Bounds on the spin states of a ligand-centred triangle of three spin-1 ions, with an extra electron

The cluster has eight orbitals and 11 electrons, with model parameters in eV:
- ions A, B and C: orbitals d₁ and d₂ at ε = −12; U = 8, J = 1
- ligand L: orbitals x and y at ε = 0; no interaction
Each atom has Σ εᵢnᵢ + U Σ nᵢ↑nᵢ↓, plus Kanamori's (U − 5J/2)nᵢnⱼ − 2J Sᵢ·Sⱼ + J(c†ᵢ↑c†ᵢ↓cⱼ↓cⱼ↑ + h.c.) for each pair of its orbitals. The hopping −t Σσ (c†ᵢσ cⱼσ + h.c.) has t = 0.8 for A(d₁)–L(x); t = −0.4 for B(d₁)–L(x) and C(d₁)–L(x); t = 0.69 for B(d₁)–L(y); t = −0.69 for C(d₁)–L(y).

E(S) is this finite model's lowest energy with total spin S, measured from −55 eV, the rounded minimum without hopping. Which spin is lowest, and how much of the Hilbert space does a proof need?

Bounds are rounded outwards (lower ones down, upper ones up, after a tiny safety margin that can shift even round values). Differences and percentages come from the printed numbers, and those marked ≤ are rounded up.

Write n(s) for an atom with n electrons and spin s. The atomic multiplets used below are
- A, B and C: 1(1/2) at −12; 2(1) at −19; 2(0) at −17; 3(1/2) at −17
- L: 0 for any filling

Sort the states of spin S into classes by the multiplet on each atom, merging classes that differ by a symmetry of the bond pattern. If a state's parts have lengths xₖ, then ⟨H⟩ ≥ Σ fₖxₖ² − 2Σ τₖₗxₖxₗ, where fₖ is class k's atomic energy and τₖₗ, for l < k, is the norm of the hopping between two classes. So this comparison matrix's lowest eigenvalue bounds E(S) from below. H also conserves the parity of the electron count in each of {A(d₁), B(d₁), C(d₁), L(x), L(y)}, A(d₂), B(d₂) and C(d₂), so each parity sector can have its own matrix, and E(S) is at least the least of their bounds. Numerically a lowest state lies in (even, odd, odd, odd) for S = 1/2, 3/2 and 5/2. There the matrix has eight classes for S = 1/2, seven classes for S = 3/2 and three classes for S = 5/2.

class | A B C L | f | τ to earlier rows, S = 1/2 | τ to earlier rows, S = 3/2 | τ to earlier rows, S = 5/2 | x² at the bound, S = 5/2 | true weight
1 | 3(1/2) 2(1) 2(1) 4(0) | 0 | – | – | – | 0.735 | 0.735
2 | 3(1/2) 2(1) 2(0) 4(0) | 2 | – | – | no such state | – | –
3 | 3(1/2) 3(1/2) 2(1) 3(1/2) | 2 | 1.26 to 1, 0.893 to 2 | 1.32 to 1, 0.893 to 2 | 1.38 to 1 | 0.245 | 0.245
4 | 3(1/2) 2(0) 2(0) 4(0) | 4 | – | no such state | no such state | – | –
5 | 3(1/2) 3(1/2) 2(0) 3(1/2) | 4 | 0.893 to 2, 1.26 to 4 | 0.979 to 2 | no such state | – | –
6 | 3(1/2) 3(1/2) 3(1/2) 2(0) | 4 | 1.20 to 3, 0.693 to 5 | 1.20 to 3, 0.693 to 5 | no such state | – | –
7 | 3(1/2) 3(1/2) 3(1/2) 2(1) | 4 | 1.06 to 3, 1.13 to 5 | 1.26 to 3, 0.893 to 5 | 1.38 to 3 | 0.020 | 0.020
8 | 3(1/2) 3(1/2) 1(1/2) 4(0) | 9 | 0.980 to 3, 0.566 to 5 | 0.980 to 3, 0.566 to 5 | no such state | – | –

With their entries unrounded, the matrices' lowest eigenvalues are at least −0.8725, −0.9515 and −0.7973. Next, keep all states below a cut in f. Alone they give an upper bound. Keeping their coupling to the rest, whose own block is replaced by floors from its comparison matrix, gives a lower bound. For S = 5/2 the cuts keep 6, 30, 38 and 56 of 56 states. The last row is a verified diagonalization, and the others took 5.6 s in all.

method | E(1/2) | E(3/2) | E(5/2)
classes by charge alone | ≥ −1.414 | ≥ −1.182 | ≥ −0.891
classes by multiplet | ≥ −1.158 | ≥ −1.223 | ≥ −0.891
classes by multiplet and parity | ≥ −0.955 | ≥ −0.970 | ≥ −0.798
cut at 1 eV | [−0.955, 0.001] | [−0.970, 0.001] | [−0.798, 0.001]
cut at 3 eV | [−0.927, −0.614] | [−0.798, −0.662] | [−0.798, −0.706]
cut at 6 eV | [−0.708, −0.685] | [−0.746, −0.744] | [−0.798, −0.797]
cut at 10 eV | [−0.689, −0.688] | [−0.746, −0.745] | [−0.798, −0.797]
all states | [−0.6881, −0.6880] | [−0.7453, −0.7452] | [−0.7973, −0.7972]

For S = 5/2 the multiplet bound in the sector shown misses by at most 0.0001 eV. Finer classes needn't help: for S = 3/2, splitting the charge classes by multiplet lowers the bound. The ground state is a sextet, and the quartet is 51.9 to 52.1 meV higher. Given its upper bound, the rows down to the cut at 6 eV already exclude the other spins shown. Comparing the bounds by multiplet and parity with each other would wrongly favour S = 3/2.

With every hopping scaled, the bound by multiplet and parity and a numerical eigenvector give these brackets.

factor | E(1/2) | E(3/2) | E(5/2) | width/|E(5/2)|
0.25 | [−0.0504, −0.0492] | [−0.0555, −0.0540] | [−0.05889, −0.05888] | ≤0.02%
0.5 | [−0.208, −0.190] | [−0.229, −0.208] | [−0.22623, −0.22622] | ≤0.01%
1.5 | [−2.314, −1.412] | [−2.309, −1.466] | [−1.55034, −1.55033] | ≤0.01%
2 | [−3.988, −2.342] | [−3.916, −2.365] | [−2.39291, −2.39289] | ≤0.01%